Cutting a C₁₄H₁₄ anion with one hexagon into fragments: lower bounds in the Hubbard model

The neutral parent is C₁₄H₁₄, with the SMILES [CH2]C=C(C=C)c1cccc([CH2])c1C=C. Its 14 carbons, numbered in that order, have one π orbital each, and the 14 bonds are 1–2–3–4–5, 6–7–8–9–10–11, 12–13–14, 3–6, 6–12 and 10–12. The Hamiltonian is H = −t Σ hᵢⱼ + U Σ nᵢ↑nᵢ↓, where hᵢⱼ = Σσ (c†ᵢσ cⱼσ + h.c.) hops along a bond. Here t = 1 and U = 4, so energies are in units of t.

We bound E₀, the lowest energy of this finite lattice model with 15 π electrons, using interacting pieces of at most six atoms.

Bounds are rounded outwards (lower ones down, upper ones up). Gaps and percentages come from the printed numbers.

From above, the best determinant found gives −3.359 and a matrix-product state of bond dimension 200 gives E₀ ≤ −5.201, with a hopping energy of −13.9. For a lower bound, put xᵢ = nᵢ − 1 and qᵢ = xᵢ²/2. Since Σxᵢ = 1, the on-site terms equal 4Σqᵢ + 2, and any multiple μ(Σxᵢ − 1) can be subtracted. If H is cut into pieces, E₀ is at least the sum of their lowest eigenvalues, each taken over all electron numbers N and spins S (Anderson's bound).

Start with the bonds. Each term is shared equally among those of the 14 pieces that contain it. Here μ = 1.8, which leaves a constant of 3.8. Like pieces share a row.

piece | how many | N, S | energy ≥
−h₁₂ + 4q₁ + 2q₂ − 1.8x₁ − 0.9x₂ | 3 | 2, 0 | −1.042
−h₂₃ + 2q₂ + (4/3)q₃ − 0.9x₂ − 0.6x₃ | 5 | 2, 0 | −1.343
−h₃₆ + (4/3)(q₃ + q₆) − 0.6(x₃ + x₆) | 3 | 2, 0 | −1.442
−h₇₈ + 2(q₇ + q₈) − 0.9(x₇ + x₈) | 2 | 2, 0 | −1.237
−h₁₀,₁₁ + (4/3)q₁₀ + 4q₁₁ − 0.6x₁₀ − 1.8x₁₁ | 1 | 2, 0 | −1.160

So E₀ ≥ 3.8 − 3×1.042 − 5×1.343 − 3×1.442 − 2×1.237 − 1.160 = −14.001. The pieces' ground states disagree: ⟨q₂⟩ is 0.111 in {1, 2} but 0.156 in {2, 3} (the symmetry-averaged trial state has 0.123). Moving a little of a term to the piece where it contributes the higher energy raises the sum.

The next table tunes the shares, then adds a free-electron piece that spans the whole graph (its minimum is −Σ|one-electron levels|), and then lets overlapping pieces trade terms Sᵢ·Sⱼ, xᵢxⱼ and longer hops that cancel in the sum. Each entry has its own tuned μ. A piece that lies inside a larger one is dropped. A linking piece is a bond that those rings miss, with its neighbours if that makes at most six.

pieces | how many | atoms in each | equal | tuned | free piece | trades | gap/hopping energy | seconds
bonds | 14 | 2 | −13.81 | −13.68 | −9.90 | −9.90 | 34% | 2.6
stars (an atom and its neighbours) | 10 | 3–4 | −7.57 | −6.69 | −6.69 | −6.64 | 10% | 4.1
connected triples | 18 | 3 | −8.95 | −7.94 | −7.64 | −7.48 | 16% | 5.4
hexagons with linking pieces | 6 | 4–6 | −7.24 | −6.19 | −6.19 | −5.92 | 5.2% | 16
connected sets of four | 28 | 4 | −9.00 | −6.55 | −6.55 | −6.37 | 8.4% | 23
bonds with all their neighbours | 10 | 4–6 | −7.77 | −6.23 | −6.23 | −6.02 | 5.9% | 38

For the hexagons with linking pieces, the three steps remove 51%, 0% and 13% of the equal shares' gap.

Here is a whole certificate on the hexagons with linking pieces, with the shares from the column “tuned” rounded. Here μ = 1, which leaves a constant of 3. Copies are images under the symmetry (1↔5, 2↔4). A piece's slack is its mean in the symmetry-averaged trial state less its bound.

piece | copies | N, S | energy ≥ | slack
−h₁₂ − 0.7h₂₃ − 0.15h₃₄ − 0.2h₃₆ + 4q₁ + 3.6q₂ + 1.35q₃ + 0.2(q₄ + q₆) − x₁ − 0.9x₂ − 0.35x₃ − 0.05(x₄ + x₆) | 2 | 6, 0 | −1.385 | 0.091
−0.15(h₂₃ + h₃₄) − 0.6h₃₆ − 0.5h₆₇ − 0.45h₆,₁₂ + 0.2(q₂ + q₄) + 1.3q₃ + 2.65q₆ + 0.65q₇ + 0.3q₁₂ − 0.05(x₂ + x₄) − 0.3x₃ − 0.45x₆ − 0.15x₇ − 0.1x₁₂ | 1 | 6, 0 | −1.203 | 0.231
−0.5h₆₇ − 0.25h₆,₁₂ − (h₇₈ + h₈₉) − 0.4h₉,₁₀ − 0.2h₁₀,₁₂ + 0.75q₆ + 3.35q₇ + 4q₈ + 3.45q₉ + 0.7q₁₀ + 0.8q₁₂ − 0.4x₆ − 0.85x₇ − x₈ − 0.8x₉ − 0.3(x₁₀ + x₁₂) | 1 | 7, 1/2 | −2.168 | 0.232
−0.3(h₆,₁₂ + h₁₀,₁₂) − (h₁₂,₁₃ + h₁₃,₁₄) + 0.2(q₆ + q₁₀) + 2.7q₁₂ + 4(q₁₃ + q₁₄) − 0.05(x₆ + x₁₀) − 0.55x₁₂ − (x₁₃ + x₁₄) | 1 | 6, 0 | −1.687 | 0.196
−0.6h₉,₁₀ − h₁₀,₁₁ − 0.5h₁₀,₁₂ + 0.55q₉ + 3.1q₁₀ + 4q₁₁ + 0.2q₁₂ − 0.2x₉ − 0.65x₁₀ − x₁₁ − 0.05x₁₂ | 1 | 4, 1 | −1.387 | 0.173

So E₀ ≥ 3 − 2×1.385 − 1.203 − 2.168 − 1.687 − 1.387 = −6.215. The slacks of all copies add up to 1.014, which is this certificate's gap, and 23% of that lies in the piece on {6, 7, 8, 9, 10, 12}. The best entry in the table of all the cuts gives −5.92 ≤ E₀ ≤ −5.201.